Saturation field of competing exchange on the pendant-spin triangular lattice, J = (0.4, −1)

Spins 1/2 sit on the infinite triangular lattice with one extra site hanging from every site. Its 2D cell has two sites (A, B), and A(1,0) is A shifted by (1,0) cells. Each cell's four bonds form two symmetry classes:
class 1, J₁ = 0.4: A–A(1,0), A–A(0,1), A–A(1,−1) (making a connected net)
class 2, J₂ = −1: A–B (to the pendant sites, making dimers)
H = Σ J Sᵢ·Sⱼ − h Σ Sᶻᵢ counts each bond once, with ħ = 1. Bound h*, the least h at which the fully polarized state is a ground state.

Bounds are rounded outwards (lower ones down, upper ones up), and a tiny safety margin can shift even round values. Gaps come from the printed bounds.

Let p₁, p₂ average the singlet projector Π = 1/4 − S·S by class, and n average ν = 1/2 − Sᶻ. A cell's energy exceeds the polarized state's by −1.2 p₁ + p₂ + 2hn. Since 0 ≤ Πᵢⱼ ≤ νᵢ + νⱼ, and the antiferromagnetic couplings sum to 2.4 at A and 0 at B, h* ≤ 2.4.

Give a magnon, or one flipped spin, the amplitudes u = 7, 2 on A, B, changing sign with each step along the second axis. A bond's Π is then (Δu)²/2, and by class Σ(Δu)² is 2 × 14² = 392 and 25. So h* ≥ (0.4 × 392 − 25)/(2 × 53) = 659/530 > 1.243.

This optimized state lies below the polarized one for h under its entry, by interval arithmetic.
state | h* ≥
one magnon, with Bloch phases (120°, −120°) per cell | 1.429
A search for compact bound states of two, three or four magnons found none that beats one magnon.

Spread the coefficients of −1.2 p₁ + p₂ + 2hn over a cluster to make an operator W, perhaps with added terms whose weights cancel over equivalent places. If W ≥ 0, then summing its symmetry copies shows that no state lies below the polarized one, so h* ≤ h. Here is one of 6 clusters tried with tuned weights, the best trade-off of bound and simplicity in its size range:
I, a class-1 triangle with one of its twelve neighbours: A, A(1,0), A(0,1), B(1,0)
The table has the best h at which a search by Newton's method certified each, to 0.001, with the number of free weights in brackets.
cluster | sites | equal weights | tuned weights | added pair terms | added three-site terms | gap relative to 1.429 | seconds
I | 4 | 1.801 | 1.430 (2) | 1.430 (4) | 1.430 (5) | 0.070% | 0.2

At h = 1.44, number the sites of I from 1 to 4 and share out these weights evenly:
Π, class 1, total −1.2: −0.8 over 1–2, 2–3; −0.4 over 1–3
Π, class 2, total 1: 1 over 2–4
ν, A sites, total 1.44: 1.21 over 1, 3; 0.23 over 2
ν, B sites, total 1.44: 1.44 over 4
With 1 to 4 flipped spins, W's lowest levels are 0.0023, 0.56, 1.7, 2.9. Interval Cholesky factorization proves W ≥ 0.0023 outside the polarized state, where it vanishes, so h* ≤ 1.44. The table's 1.430 comes from a separate certificate at that h, with the weights tuned to seven decimals.

The best upper bound is the table's entry for I with tuned weights, whose certificate isn't printed. So 1.429 ≤ h* ≤ 1.430. The two sides are only 0.001 apart.